# Aronszajn's intermediate Hamiltonians, which keep a few squares of a positive perturbation: 5 electrons in 5 orbitals of CH₂=CHCH₂···H···NH₂ with H1 1.10 Å from C2 and 2.30 Å from N

The reacting complex CH₂=CHCH₂···H···NH₂, with H1 1.10 Å from C2 and 2.30 Å from N, in a straight line. Bond lengths in Å: N–H11 1.01. We keep 5 electrons in 5 localized ROHF/cc-pVDZ orbitals of the doublet, and freeze the other 28. Filled in the mean field: 1 = σ(N–H11), 2 = σ(H1–C2). Half filled: 3 = p(N). Empty: 4 = σ*(N–H11), 5 = σ*(H1–C2). The exchange integrals (pq|pq) listed below are rounded up, to keep the repulsion positive.

H = Σ h_pq E_pq + ½ Σ (pq|rs) (E_pq E_rs − δ_qr E_ps), where E_pq = a†_p↑ a_q↑ + a†_p↓ a_q↓. It is defined by these rounded integrals, in units of 10 millihartree, with h_pq = h_qp and (pq|rs) = (qp|rs) = (rs|pq). Any others are zero.
h11 = −250, h22 = −189, h33 = −199, h44 = −147, h55 = −104, h12 = −1, h13 = 2, h14 = −20, h23 = 3, h25 = −10, h35 = −3, h45 = 1
(11|11) = 77, (11|22) = 18, (11|33) = 57, (11|44) = 68, (11|55) = 19, (22|22) = 68, (22|33) = 21, (22|44) = 18, (22|55) = 63, (33|33) = 67, (33|44) = 52, (33|55) = 22, (44|44) = 66, (44|55) = 19, (55|55) = 63
(13|13) = 5, (14|14) = 17, (23|23) = 1, (24|24) = 1, (25|25) = 16, (34|34) = 3, (35|35) = 1, (45|45) = 1
(11|14) = 5, (11|23) = −2, (11|25) = 3, (11|35) = 3, (22|13) = −1, (22|14) = 1, (22|23) = 3, (22|24) = 1, (22|25) = 1, (22|35) = −2, (33|14) = 14, (33|23) = −2, (33|25) = 4, (33|35) = 4, (33|45) = 1, (44|14) = 2, (44|23) = −1, (44|25) = 3, (44|35) = 3, (44|45) = 1, (55|13) = −1, (55|14) = 2, (55|23) = 2, (55|24) = 1, (55|25) = 1, (55|35) = −2
(13|34) = 3, (14|35) = 1, (23|25) = −1, (25|35) = 1

Proved bounds are rounded outwards, and the gaps between them come from the printed numbers. Means, estimates and other approximate numbers below are rounded one at a time, so a list of them can miss its exact total in the last digit, and one that shows as zero may just be small.

Let E be the lowest energy of 5 electrons in a doublet. The plan is to write H = B + V, where B's spectrum is known and V is positive, and then to keep just enough of V. We use the whole space to decide what to keep. But the proof needs V's action on only a few states, so it also works when there are infinitely many, provided that B has only finitely many levels, and no continuum, below E. Write n1 = E_11, T12 = E_12 + E_21 and so on.

## A trial state

H is small enough to diagonalize numerically, so we use the ground state and its energy to choose a short trial state, allowing up to nine configurations and 30 determinants in all. For an upper bound, mix these configurations, where |↑2↓↑0⟩ means a†_1↑ a†_2↑ a†_2↓ a†_3↓ a†_4↑ acting on the vacuum, and so on:
φ1 = |22↑00⟩
φ2 = |02↑20⟩
φ3 = |20↑02⟩
φ4 = |↑2↑↓0⟩ − 2|↑2↓↑0⟩ + |↓2↑↑0⟩
φ5 = |00↑22⟩
φ6 = |2↑↑↓0⟩ − |2↓↑↑0⟩
φ7 = |2↑↑0↓⟩ − |2↓↑0↑⟩
φ8 = |2020↑⟩
The determinant |22↑00⟩ has the energy −2·250 − 2·189 − 199 + 77 + 68 + 4·18 + 2·57 + 2·21 − 5 − 1 = −710. By the Slater–Condon rules, the lower triangle of ⟨φi|H + 710|φj⟩ is
φ1: 0
φ2: 17, 185
φ3: 16, 0, 171
φ4: −9, 9, 0, 480
φ5: 0, 16, 17, 0, 356
φ6: −2, 0, 0, 0, 0, 212
φ7: −2, 0, −2, 0, 0, 4, 198
φ8: 1, 0, −5, 0, 0, 0, 0, 151
Take ψ = 100 φ1 − 9 φ2 − 9 φ3 + 2 φ4 + φ5 + φ6 + φ7 − φ8. Then ⟨ψ|H + 710|ψ⟩ = −33291 and ⟨ψ|ψ⟩ = 10192, so E ≤ −710 − 33291/10192 ≤ −713.26.

## Choosing the solvable part

Taking V to be the whole repulsion would leave a lowest energy of about −1097, which is far too low. So put only the repulsion of the density's fluctuation into V. That is ½ Σ (pq|rs) δE_pq δE_rs, with each δE measured from its mean in φ1, and an exact Cholesky factorization shows that it is a sum of squares. What it leaves of H is
−551.5 − 52.5 n1 − 39 n2 − 14.5 n3 + 33 n4 + 41.5 n5 − T12 + T14 + 2 T23 + 1.5 T24 + T25 + 2.5 T35 + 1.5 T45
Squaring a_p ± a_q and its adjoint bounds each ±T_pq by n_p + n_q, by 4 − n_p − n_q, and so by 2. Use the first if φ1 has fewer than two electrons in p and q, the second if it has more, and otherwise 2. Putting those squares into V too leaves
B = −570.5 − 51.5 n1 − 36 n2 − 15 n3 + 31.5 n4 + 37.5 n5

From here on, measure energies from −710, so that the upper bound from ψ is −3.26. With the occupations written in a row, the lowest of B's 75 doublet levels are
−50.5 for 22100, −29.5 for 21200, −14 for 12200, −4 for 22010, 2 for 22001, 17 for 21110 (two states), 23 for 21101 (two states)
Each square that we keep will have rank one, so adding it to B can lift only one level past a given energy. So a tight bound needs a square for each level of B below E. If no level lies between E and the energy of ψ, that is four squares.

## Keeping one square

Since V = H − B is positive, the Cauchy–Schwarz inequality gives V ≥ V|ψ⟩⟨ψ|V/⟨ψ|V|ψ⟩. More generally, for several states u,
V ≥ Σ V|u_j⟩ (S⁻¹)_jk ⟨u_k|V, with S_jk = ⟨u_j|V|u_k⟩,
because the difference is (1 − R)† V (1 − R), for R = Σ |u_j⟩ (S⁻¹)_jk ⟨u_k|V. Call B plus the right-hand side H′. It acts on each u just as H does, so it is best to start with a good trial state.
For the normalized ψ, V has a mean of about 44.5, and Vψ has a length of about 49.2, with 91% of its weight on 22100, 5.0% on 02120 and 3.7% on 20102, leaving out any smaller parts.

The lowest levels of H′ are now about −29.50, −14.00 and −4.00. In its lowest state, the part of V that has been left out has a mean of about 91.50.

## The second square

Let w be the lowest state of H′, normalized, and V′ the part of V that is left out. Adding a state χ to the u raises the energy of w by ⟨χ|V′|w⟩²/⟨χ|V′|χ⟩, but the lowest level can't rise past the present second one. For each new square, we evaluate that formula for every configuration of up to six determinants that the u don't already span. The leading candidates are those in the top three, either by that formula or by their weight in w. Here are the leading candidates out of 73 configurations, with computed values.

|22↑00⟩: weight 0.000 in w, raises its energy by 0.01, new lowest level −29.49
|2↑200⟩: weight 1.000 in w, raises its energy by 91.50, new lowest level −14.00
|20↑02⟩: weight 0.000 in w, raises its energy by 0.01, new lowest level −29.49
2|↑↑2↓0⟩ − |↑↓2↑0⟩ − |↓↑2↑0⟩: weight 0.000 in w, raises its energy by 1.75, new lowest level −28.74
|0↑220⟩: weight 0.000 in w, raises its energy by 2.79, new lowest level −27.81

Take χ1 = |2↑200⟩. For the normalized χ1, V has a mean of about 91.5, and Vχ1 has a length of about 94.9, with 93% of its weight on 21200, 3.2% on 01220 and 2.7% on 11210, leaving out any smaller parts.

The lowest levels of H′ are now about −14.00, −4.00 and −3.33. In its lowest state, the part of V that has been left out has a mean of about 59.98.

## The third square

2|2↑↑0↓⟩ − |2↑↓0↑⟩ − |2↓↑0↑⟩: weight 0.000 in w, raises its energy by 0.00, new lowest level −14.00
|↑2200⟩: weight 1.000 in w, raises its energy by 59.98, new lowest level −4.03
2|↑↑2↓0⟩ − |↑↓2↑0⟩ − |↓↑2↑0⟩: weight 0.000 in w, raises its energy by 0.02, new lowest level −14.00
|↑0202⟩: weight 0.000 in w, raises its energy by 3.05, new lowest level −12.08
|022↑0⟩: weight 0.000 in w, raises its energy by 0.69, new lowest level −13.64

Take χ2 = |↑2200⟩. For the normalized χ2, V has a mean of about 60.0, and Vχ2 has a length of about 62.8, with 91% of its weight on 12200 and 6.5% on 10202, leaving out any smaller parts.

The lowest levels of H′ are now about −4.03, −3.33 and 2.00. In its lowest state, the part of V that has been left out has a mean of about 59.60.

## The fourth square

|22↑00⟩: weight 0.000 in w, raises its energy by 0.00, new lowest level −4.03
|220↑0⟩: weight 0.996 in w, raises its energy by 59.60, new lowest level −3.33
|20↑02⟩: weight 0.000 in w, raises its energy by 0.00, new lowest level −4.03
|200↑2⟩: weight 0.000 in w, raises its energy by 3.04, new lowest level −3.33
|↑2020⟩: weight 0.000 in w, raises its energy by 1.82, new lowest level −3.33

Take χ3 = |220↑0⟩. For the normalized χ3, V has a mean of about 60.0, and Vχ3 has a length of about 63.4, with 90% of its weight on 22010, 6.4% on 20012 and 3.0% on 12020, leaving out any smaller parts.

The lowest levels of H′ are now about −3.33, 2.00 and 16.98. In its lowest state, the part of V that has been left out has a mean of about 0.12.
The lowest level is now within about 12% of the upper bound, which is our rule for stopping.

## Proving the bound

Completing squares in two different orders shows that the number of levels of H′ below L is the number of levels of B below L, less the number of negative eigenvalues of the Weinstein–Aronszajn matrix
W_jk = S_jk + ⟨u_j|V (B − L)⁻¹ V|u_k⟩.
Take L = −3.34, which has four levels of B below it. With the states as written, and not normalized, the lower triangle of W is about
ψ: −74.4
χ1: −30.7, −219
χ2: 4.69, −8.32, −288
χ3: −92.6, 0.237, 287, −5391
Gaussian elimination in exact arithmetic, on the unrounded matrix, gives pivots of about −74, −207, −288 and −4997, of which four are negative. So H′ has no level below L, and E ≥ −710 − 3.34 = −713.34.

## Result

So −713.34 ≤ E ≤ −713.26 is proved for this Hamiltonian. The window is 0.08 wide (about 0.80 millihartree), against the 3.26 by which the upper bound lies below the mean-field determinant. Diagonalizing in floating point gives E ≈ −713.30, which isn't part of the proof.

# The same method for 4 electrons in 4 orbitals of vinylcyclopropane with its C1–C2 bond stretched to 2.60 Å

Vinylcyclopropane (C₅H₈, SMILES C=CC1CC1, with its heavy atoms numbered from the left), with its C1–C2 bond stretched from 1.32 to 2.60 Å. Bond lengths in Å: C2–H8 1.08. We keep 4 electrons in 4 localized RHF/6-31G* orbitals, and freeze the other 34. Filled in the mean field: 1 = σ(C2–H8), 2 = sp(C2). Empty: 3 = p(C2), 4 = σ*(C2–H8). The exchange integrals (pq|pq) listed below are rounded up, to keep the repulsion positive.

H = Σ h_pq E_pq + ½ Σ (pq|rs) (E_pq E_rs − δ_qr E_ps), where E_pq = a†_p↑ a_q↑ + a†_p↓ a_q↓. It is defined by these rounded integrals, in units of 10 millihartree, with h_pq = h_qp and (pq|rs) = (qp|rs) = (rs|pq). Any others are zero.
h11 = −224, h22 = −184, h33 = −172, h44 = −133, h12 = −16, h14 = −18, h24 = −6
(11|11) = 71, (11|22) = 41, (11|33) = 48, (11|44) = 65, (22|22) = 59, (22|33) = 49, (22|44) = 42, (33|33) = 57, (33|44) = 48, (44|44) = 64
(12|12) = 2, (13|13) = 4, (14|14) = 16, (23|23) = 6, (24|24) = 3, (34|34) = 3
(11|12) = 2, (11|14) = 1, (11|24) = 4, (22|12) = 2, (22|14) = 10, (22|24) = −1, (33|12) = 2, (33|14) = 11, (33|24) = 1, (44|12) = 1, (44|14) = −1, (44|24) = 3
(12|14) = 1, (12|24) = 2, (13|23) = 3, (13|34) = 3, (14|24) = −1, (23|34) = 2

Let E be the lowest energy of 4 electrons in a singlet.

## A trial state

H is small enough to diagonalize numerically, so we use the ground state and its energy to choose a short trial state, allowing up to nine configurations and 30 determinants in all. For an upper bound, mix these configurations, where |↑↓02⟩ means a†_1↑ a†_2↓ a†_4↑ a†_4↓ acting on the vacuum, and so on:
φ1 = |2200⟩
φ2 = |0202⟩
φ3 = |2020⟩
φ4 = |0220⟩
φ5 = |↑↓02⟩ − |↓↑02⟩
φ6 = |↑↓20⟩ − |↓↑20⟩
φ7 = |2002⟩
φ8 = |0022⟩
φ9 = |↑20↓⟩ − |↓20↑⟩
The determinant |2200⟩ has the energy −2·224 − 2·184 + 71 + 59 + 4·41 − 2·2 = −526. By the Slater–Condon rules, the lower triangle of ⟨φi|H + 526|φj⟩ is
φ1: 0
φ2: 16, 177
φ3: 6, 0, 46
φ4: 4, 3, 2, 114
φ5: 2, −22, 0, 0, 308
φ6: −6, 0, −26, −26, 6, 116
φ7: 3, 2, 3, 0, −22, 0, 175
φ8: 0, 6, 16, 3, 6, −2, 4, 223
φ9: 2, −2, 0, 6, 4, −4, −4, 0, 204
Take ψ = 200 φ1 − 18 φ2 − 23 φ3 − 5 φ4 − 3 φ5 + 4 φ6 − 3 φ7 + 2 φ8 − 2 φ9. Then ⟨ψ|H + 526|ψ⟩ = −100695 and ⟨ψ|ψ⟩ = 40949, so E ≤ −526 − 100695/40949 ≤ −528.45.

## Choosing the solvable part

Taking V to be the whole repulsion would leave a lowest energy of about −823, which is far too low. So put only the repulsion of the density's fluctuation into V. That is ½ Σ (pq|rs) δE_pq δE_rs, with each δE measured from its mean in φ1, and an exact Cholesky factorization shows that it is a sum of squares. What it leaves of H is
−424 − 46.5 n1 − 19 n2 − 13 n3 + 38 n4 − 11 T12 + 1.5 T14 − 2.5 T24
Squaring a_p ± a_q and its adjoint bounds each ±T_pq by n_p + n_q, by 4 − n_p − n_q, and so by 2. Use the first if φ1 has fewer than two electrons in p and q, the second if it has more, and otherwise 2. Putting those squares into V too leaves
B = −476 − 35.5 n1 − 8 n2 − 13 n3 + 38 n4

From here on, measure energies from −526, so that the upper bound from ψ is −2.45. With the occupations written in a row, the lowest of B's 20 singlet levels are
−47 for 2020, −42 for 2110, −37 for 2200, −19.5 for 1120, −14.5 for 1210, 4 for 2011, 8 for 0220, 9 for 2101
Each square that we keep will have rank one, so adding it to B can lift only one level past a given energy. So a tight bound needs a square for each level of B below E. If no level lies between E and the energy of ψ, that is five squares.

## Keeping one square

For the normalized ψ, V has a mean of about 33.4, and Vψ has a length of about 36.1, with 90% of its weight on 2200, 7.9% on 0202 and 2.0% on 2020, leaving out any smaller parts.

The lowest levels of H′ are now about −46.83, −42.00 and −19.51. In its lowest state, the part of V that has been left out has a mean of about 93.57.

## The second square

Here are the leading candidates out of 20 configurations, with computed values.

|2200⟩: weight 0.013 in w, raises its energy by 63.41, new lowest level −42.00
|2020⟩: weight 0.987 in w, raises its energy by 93.56, new lowest level −42.00
|↑↓20⟩ − |↓↑20⟩: weight 0.000 in w, raises its energy by 4.51, new lowest level −45.72
|0202⟩: weight 0.000 in w, raises its energy by 0.08, new lowest level −46.77

Take χ1 = |2020⟩. For the normalized χ1, V has a mean of about 93.0, and Vχ1 has a length of about 96.5, with 93% of its weight on 2020, 3.6% on 1120 and 2.7% on 0022, leaving out any smaller parts.

The lowest levels of H′ are now about −42.00, −20.92 and −14.50. In its lowest state, the part of V that has been left out has a mean of about 62.00.

## The third square

|2200⟩: weight 0.000 in w, raises its energy by 0.00, new lowest level −42.00
|2↑↓0⟩ − |2↓↑0⟩: weight 1.000 in w, raises its energy by 62.00, new lowest level −20.92
|2↑0↓⟩ − |2↓0↑⟩: weight 0.000 in w, raises its energy by 0.00, new lowest level −42.00
|↑2↓0⟩ − |↓2↑0⟩: weight 0.000 in w, raises its energy by 4.30, new lowest level −40.70
|0↑↓2⟩ − |0↓↑2⟩: weight 0.000 in w, raises its energy by 2.78, new lowest level −40.31

Take χ2 = |2↑↓0⟩ − |2↓↑0⟩. For the normalized χ2, V has a mean of about 62.0, and Vχ2 has a length of about 66.2, with 88% of its weight on 2110, 5.8% on 1210 and 5.8% on 0112, leaving out any smaller parts.

The lowest levels of H′ are now about −20.92, −17.32 and −2.53. In its lowest state, the part of V that has been left out has a mean of about 68.70.

## The fourth square

|2200⟩: weight 0.000 in w, raises its energy by 8.59, new lowest level −17.32
|2↑0↓⟩ − |2↓0↑⟩: weight 0.000 in w, raises its energy by 0.13, new lowest level −20.88
|↑↓20⟩ − |↓↑20⟩: weight 0.928 in w, raises its energy by 68.68, new lowest level −17.32
|0220⟩: weight 0.000 in w, raises its energy by 3.01, new lowest level −20.29
|0022⟩: weight 0.000 in w, raises its energy by 0.00, new lowest level −20.92

Take χ3 = |↑↓20⟩ − |↓↑20⟩. For the normalized χ3, V has a mean of about 77.5, and Vχ3 has a length of about 83.0, with 87% of its weight on 1120, 4.9% on 2020, 4.9% on 0220 and 2.5% on 0121, leaving out any smaller parts.

The lowest levels of H′ are now about −17.32, −2.53 and 3.53. In its lowest state, the part of V that has been left out has a mean of about 46.04.

## The fifth square

|20↑↓⟩ − |20↓↑⟩: weight 0.001 in w, raises its energy by 0.00, new lowest level −17.32
|↑2↓0⟩ − |↓2↑0⟩: weight 0.835 in w, raises its energy by 45.90, new lowest level −2.53
2|↑↑↓↓⟩ − |↑↓↑↓⟩ − |↑↓↓↑⟩ − |↓↑↑↓⟩ − |↓↑↓↑⟩ + 2|↓↓↑↑⟩: weight 0.000 in w, raises its energy by 0.24, new lowest level −17.24
|02↑↓⟩ − |02↓↑⟩: weight 0.000 in w, raises its energy by 2.27, new lowest level −16.25
|0↑↓2⟩ − |0↓↑2⟩: weight 0.000 in w, raises its energy by 0.01, new lowest level −17.31

Take χ4 = |↑2↓0⟩ − |↓2↑0⟩. For the normalized χ4, V has a mean of about 59.5, and Vχ4 has a length of about 63.5, with 88% of its weight on 1210, 6.3% on 2110 and 4.9% on 0211, leaving out any smaller parts.

The lowest levels of H′ are now about −2.53, 2.01 and 5.31. In its lowest state, the part of V that has been left out has a mean of about 0.30.
The lowest level is now within about 12% of the upper bound, which is our rule for stopping.

## Proving the bound

Take L = −2.53, which has five levels of B below it. With the states as written, and not normalized, the lower triangle of W is about
ψ: −192
χ1: −38.5, −118
χ2: 0, 0, −103
χ3: 99.1, 142, 0, −497
χ4: 0, 0, −180, 0, −476
Gaussian elimination in exact arithmetic, on the unrounded matrix, gives pivots of about −192, −111, −103, −311 and −164, of which five are negative. So H′ has no level below L, and E ≥ −526 − 2.53 = −528.53.

## Result

So −528.53 ≤ E ≤ −528.45 is proved for this Hamiltonian. The window is 0.08 wide (about 0.80 millihartree), against the 2.45 by which the upper bound lies below the mean-field determinant. Diagonalizing in floating point gives E ≈ −528.47, which isn't part of the proof.

# The same method for 6 electrons in 6 orbitals of ZnFH₃²⁻

ZnFH₃²⁻, tetrahedral at the metal. Bond lengths in Å: Zn–H3, Zn–H5 1.58. We keep 6 electrons in 6 delocalized RHF/def2-SVP orbitals, named by their main parts, and freeze the other 38. Filled in the mean field: 1 = d(Zn), 2 = σ(Zn–H3) + σ(Zn–H5), 3 = σ(Zn–H3) − σ(Zn–H5). Empty: 4 = sp(Zn), 5 = sp(Zn) − σ*(Zn–H3) − σ*(Zn–H5), 6 = σ*(Zn–H3) − σ*(Zn–H5). The exchange integrals (pq|pq) listed below are rounded up, to keep the repulsion positive.

H = Σ h_pq E_pq + ½ Σ (pq|rs) (E_pq E_rs − δ_qr E_ps), where E_pq = a†_p↑ a_q↑ + a†_p↓ a_q↓. It is defined by these rounded integrals, in units of 5 millihartree, with h_pq = h_qp and (pq|rs) = (qp|rs) = (rs|pq). Any others are zero.
h11 = −550, h22 = −332, h33 = −305, h44 = −197, h55 = −219, h66 = −187, h13 = 6, h16 = −3, h24 = −1, h25 = 8, h36 = 16, h45 = 13
(11|11) = 227, (11|22) = 68, (11|33) = 64, (11|44) = 79, (11|55) = 78, (11|66) = 77, (22|22) = 75, (22|33) = 73, (22|44) = 52, (22|55) = 75, (22|66) = 66, (33|33) = 74, (33|44) = 51, (33|55) = 73, (33|66) = 67, (44|44) = 71, (44|55) = 56, (44|66) = 59, (55|55) = 82, (55|66) = 69, (66|66) = 72
(12|12) = 1, (13|13) = 1, (14|14) = 2, (15|15) = 1, (16|16) = 2, (23|23) = 32, (24|24) = 5, (25|25) = 13, (26|26) = 9, (34|34) = 3, (35|35) = 13, (36|36) = 11, (45|45) = 5, (46|46) = 7, (56|56) = 17
(11|13) = −6, (11|16) = 2, (11|24) = 4, (11|25) = −8, (11|36) = 5, (22|13) = 1, (22|24) = −4, (22|25) = 6, (22|36) = −11, (22|45) = −4, (33|13) = 1, (33|24) = −4, (33|25) = 10, (33|36) = −12, (33|45) = −5, (44|13) = −2, (44|16) = −2, (44|24) = 5, (44|25) = −3, (44|36) = 3, (44|45) = −2, (55|24) = −4, (55|25) = 4, (55|36) = −12, (55|45) = −3, (66|24) = −1, (66|25) = 7, (66|36) = −7, (66|45) = −3
(12|23) = 1, (12|26) = −1, (12|34) = −1, (12|35) = 1, (12|56) = −1, (13|24) = −1, (13|25) = 1, (13|36) = −1, (14|23) = −2, (14|35) = −1, (14|46) = −2, (14|56) = 1, (16|24) = −1, (16|25) = −1, (16|45) = 1, (23|26) = −10, (23|34) = −4, (23|35) = 17, (23|46) = 8, (23|56) = −21, (24|25) = −2, (24|36) = 4, (24|45) = −2, (25|36) = −8, (25|45) = −3, (26|34) = 3, (26|35) = −9, (26|46) = −1, (26|56) = 9, (34|35) = −3, (34|46) = 1, (34|56) = 3, (35|46) = 4, (35|56) = −13, (36|45) = 3, (46|56) = −5

Let E be the lowest energy of 6 electrons in a singlet.

## A trial state

H is small enough to diagonalize numerically, so we use the ground state and its energy to choose a short trial state, allowing up to nine configurations and 30 determinants in all. For an upper bound, mix these configurations, where |2↑↓0↑↓⟩ means a†_1↑ a†_1↓ a†_2↑ a†_3↓ a†_5↑ a†_6↓ acting on the vacuum, and so on:
φ1 = |222000⟩
φ2 = |2↑↓0↑↓⟩ − |2↑↓0↓↑⟩ − |2↓↑0↑↓⟩ + |2↓↑0↓↑⟩
φ3 = |220020⟩
φ4 = |202020⟩
φ5 = |220002⟩
φ6 = |202002⟩
φ7 = |2↑↓↑0↓⟩ − |2↑↓↓0↑⟩ − |2↓↑↑0↓⟩ + |2↓↑↓0↑⟩
φ8 = |220↑↓0⟩ − |220↓↑0⟩
φ9 = |202200⟩
The determinant |222000⟩ has the energy −2·550 − 2·332 − 2·305 + 227 + 75 + 74 + 4·68 + 4·64 + 4·73 − 2·1 − 2·1 − 2·32 = −1246. By the Slater–Condon rules, the lower triangle of ⟨φi|H + 1246|φj⟩ is
φ1: 0
φ2: 34, 1392
φ3: 13, −66, 282
φ4: 13, −68, 32, 311
φ5: 11, −68, 17, 0, 302
φ6: 9, −66, 0, 17, 32, 339
φ7: −14, −6, 0, 0, 24, 26, 1260
φ8: −6, 26, 8, 0, −10, 0, −66, 492
φ9: 5, 0, 0, 5, 0, 7, 24, 0, 278
Take ψ = 200 φ1 − 6 φ2 − 9 φ3 − 8 φ4 − 8 φ5 − 5 φ6 + 3 φ7 + 3 φ8 − 3 φ9. Then ⟨ψ|H + 1246|ψ⟩ = −131211 and ⟨ψ|ψ⟩ = 40441, so E ≤ −1246 − 131211/40441 ≤ −1249.24.

## Choosing the solvable part

Taking V to be the whole repulsion would leave a lowest energy of about −2379, which is far too low. So put only the repulsion of the density's fluctuation into V. That is ½ Σ (pq|rs) δE_pq δE_rs, with each δE measured from its mean in φ1, and an exact Cholesky factorization shows that it is a sum of squares. What it leaves of H is
−1572 + 51 n1 + 32.5 n2 + 50 n3 + 120.5 n4 + 167.5 n5 + 174 n6 + 2 T16 − 5.5 T24 + 7 T25 + 0.5 T36 + 2.5 T45
Squaring a_p ± a_q and its adjoint bounds each ±T_pq by n_p + n_q, by 4 − n_p − n_q, and so by 2. Use the first if φ1 has fewer than two electrons in p and q, the second if it has more, and otherwise 2. Putting those squares into V too leaves
B = −1602 + 51 n1 + 32.5 n2 + 50 n3 + 118 n4 + 165 n5 + 174 n6

From here on, measure energies from −1246, so that the upper bound from ψ is −3.24. With the occupations written in a row, the lowest of B's 175 singlet levels are
−89 for 222000, −22 for 122100, −21 for 221100, −3.5 for 212100, 25 for 122010, 26 for 221010, 34 for 122001
Each square that we keep will have rank one, so adding it to B can lift only one level past a given energy. So a tight bound needs a square for each level of B below E. If no level lies between E and the energy of ψ, that is four squares.

## Keeping one square

For the normalized ψ, V has a mean of about 83.1, and Vψ has a length of about 87.6, with 95% of its weight on 222000 and 1.7% on 211011, leaving out any smaller parts.

The lowest levels of H′ are now about −22.00, −21.00 and −5.74. In its lowest state, the part of V that has been left out has a mean of about 165.00.

## The second square

Here are the leading candidates out of 170 configurations, with computed values.

|222000⟩: weight 0.000 in w, raises its energy by 0.00, new lowest level −22.00
|22↑↓00⟩ − |22↓↑00⟩: weight 0.000 in w, raises its energy by 0.00, new lowest level −22.00
|↑22↓00⟩ − |↓22↑00⟩: weight 1.000 in w, raises its energy by 165.00, new lowest level −21.00
|↑20↓20⟩ − |↓20↑20⟩: weight 0.000 in w, raises its energy by 0.86, new lowest level −21.56
|↑02↓20⟩ − |↓02↑20⟩: weight 0.000 in w, raises its energy by 0.85, new lowest level −21.53

Take χ1 = |↑22↓00⟩ − |↓22↑00⟩. For the normalized χ1, V has a mean of about 165.0, and Vχ1 has a length of about 168.2, with 96% of its weight on 122100, leaving out any smaller parts.

The lowest levels of H′ are now about −21.00, −5.74 and −1.76. In its lowest state, the part of V that has been left out has a mean of about 123.00.

## The third square

|222000⟩: weight 0.000 in w, raises its energy by 0.00, new lowest level −21.00
|22↑↓00⟩ − |22↓↑00⟩: weight 1.000 in w, raises its energy by 123.00, new lowest level −5.74
|22↑0↓0⟩ − |22↓0↑0⟩: weight 0.000 in w, raises its energy by 0.01, new lowest level −21.00
|220↑0↓⟩ − |220↓0↑⟩: weight 0.000 in w, raises its energy by 1.99, new lowest level −20.18
|2↑↓↑↓0⟩ − |2↑↓↓↑0⟩ − |2↓↑↑↓0⟩ + |2↓↑↓↑0⟩: weight 0.000 in w, raises its energy by 2.65, new lowest level −19.92

Take χ2 = |22↑↓00⟩ − |22↓↑00⟩. For the normalized χ2, V has a mean of about 123.0, and Vχ2 has a length of about 129.4, with 90% of its weight on 221100, 3.3% on 211110 and 1.9% on 220101, leaving out any smaller parts.

The lowest levels of H′ are now about −5.74, −1.76 and 25.00. In its lowest state, the part of V that has been left out has a mean of about 54.70.

## The fourth square

|222000⟩: weight 0.561 in w, raises its energy by 0.17, new lowest level −5.66
|220↑↓0⟩ − |220↓↑0⟩: weight 0.000 in w, raises its energy by 0.82, new lowest level −5.46
|2↑2↓00⟩ − |2↓2↑00⟩: weight 0.426 in w, raises its energy by 53.46, new lowest level −4.09
|2↑↓↑0↓⟩ − |2↑↓↓0↑⟩ − |2↓↑↑0↓⟩ + |2↓↑↓0↑⟩: weight 0.000 in w, raises its energy by 1.12, new lowest level −5.36
|2↑↓0↑↓⟩ − |2↑↓0↓↑⟩ − |2↓↑0↑↓⟩ + |2↓↑0↓↑⟩: weight 0.002 in w, raises its energy by 0.07, new lowest level −5.71

Take χ3 = |2↑2↓00⟩ − |2↓2↑00⟩. For the normalized χ3, V has a mean of about 126.5, and Vχ3 has a length of about 132.3, with 91% of its weight on 212100, 2.3% on 211101 and 1.7% on 220110, leaving out any smaller parts.

The lowest levels of H′ are now about −4.09, 25.00 and 25.98. In its lowest state, the part of V that has been left out has a mean of about 2.43.

## The fifth square

|222000⟩: weight 0.975 in w, raises its energy by 0.00, new lowest level −4.09
|22↑00↓⟩ − |22↓00↑⟩: weight 0.004 in w, raises its energy by 0.51, new lowest level −3.97
|220200⟩: weight 0.003 in w, raises its energy by 0.54, new lowest level −3.98
|2↑↓0↑↓⟩ − |2↑↓0↓↑⟩ − |2↓↑0↑↓⟩ + |2↓↑0↓↑⟩: weight 0.004 in w, raises its energy by 0.00, new lowest level −4.09
|022200⟩: weight 0.002 in w, raises its energy by 0.60, new lowest level −4.03

Take χ4 = |22↑00↓⟩ − |22↓00↑⟩. For the normalized χ4, V has a mean of about 121.0, and Vχ4 has a length of about 125.7, with 93% of its weight on 221001 and 2.1% on 220020, leaving out any smaller parts.

The lowest levels of H′ are now about −3.97, 25.00 and 25.98. In its lowest state, the part of V that has been left out has a mean of about 1.93.

## The sixth square

|222000⟩: weight 0.979 in w, raises its energy by 0.00, new lowest level −3.97
|220200⟩: weight 0.003 in w, raises its energy by 0.53, new lowest level −3.86
|2↑20↓0⟩ − |2↓20↑0⟩: weight 0.002 in w, raises its energy by 0.21, new lowest level −3.91
|2↑↓0↑↓⟩ − |2↑↓0↓↑⟩ − |2↓↑0↑↓⟩ + |2↓↑0↓↑⟩: weight 0.004 in w, raises its energy by 0.00, new lowest level −3.97
|022200⟩: weight 0.002 in w, raises its energy by 0.60, new lowest level −3.90

Take χ5 = |220200⟩. For the normalized χ5, V has a mean of about 194.0, and Vχ5 has a length of about 199.0, with 95% of its weight on 220200 and 2.6% on 202200, leaving out any smaller parts.

The lowest levels of H′ are now about −3.86, 25.00 and 25.98. In its lowest state, the part of V that has been left out has a mean of about 1.39.

## The seventh square

|222000⟩: weight 0.981 in w, raises its energy by 0.00, new lowest level −3.86
|220020⟩: weight 0.002 in w, raises its energy by 0.00, new lowest level −3.86
|2↑20↓0⟩ − |2↓20↑0⟩: weight 0.002 in w, raises its energy by 0.22, new lowest level −3.80
|2↑↓0↑↓⟩ − |2↑↓0↓↑⟩ − |2↓↑0↑↓⟩ + |2↓↑0↓↑⟩: weight 0.004 in w, raises its energy by 0.00, new lowest level −3.86
|202↑↓0⟩ − |202↓↑0⟩: weight 0.001 in w, raises its energy by 0.14, new lowest level −3.80
|022200⟩: weight 0.002 in w, raises its energy by 0.60, new lowest level −3.79

Take χ6 = |022200⟩. For the normalized χ6, V has a mean of about 377.0, and Vχ6 has a length of about 378.9, with 99% of its weight on 022200, leaving out any smaller parts.

The lowest levels of H′ are now about −3.79, 25.00 and 25.98. In its lowest state, the part of V that has been left out has a mean of about 0.80.
More squares could raise the bound further, but we allow only seven.

## Proving the bound

Take L = −3.8, which has three levels of B below it. With the states as written, and not normalized, the lower triangle of W is about
ψ: 551786
χ1: 0, −2650.9
χ2: 0, 1.7053, −1487.2
χ3: −240219, 0, 0, 106958
χ4: 2296.2, 0, 0, −1.1276, 1010.6
χ5: −5558.7, 0, 0, 3413.1, 15.035, 1058.7
χ6: 3086.1, 0, 0, 0.23459, 0.36763, 12.520, 3296.0
Gaussian elimination in exact arithmetic, on the unrounded matrix, gives pivots of about 551786, −2651, −1487, 2379, 582, 342 and −382, of which three are negative. So H′ has no level below L, and E ≥ −1246 − 3.8 = −1249.8.

## Result

So −1249.80 ≤ E ≤ −1249.24 is proved for this Hamiltonian. The window is 0.56 wide (about 2.8 millihartree), against the 3.24 by which the upper bound lies below the mean-field determinant. Diagonalizing in floating point gives E ≈ −1249.53, which isn't part of the proof.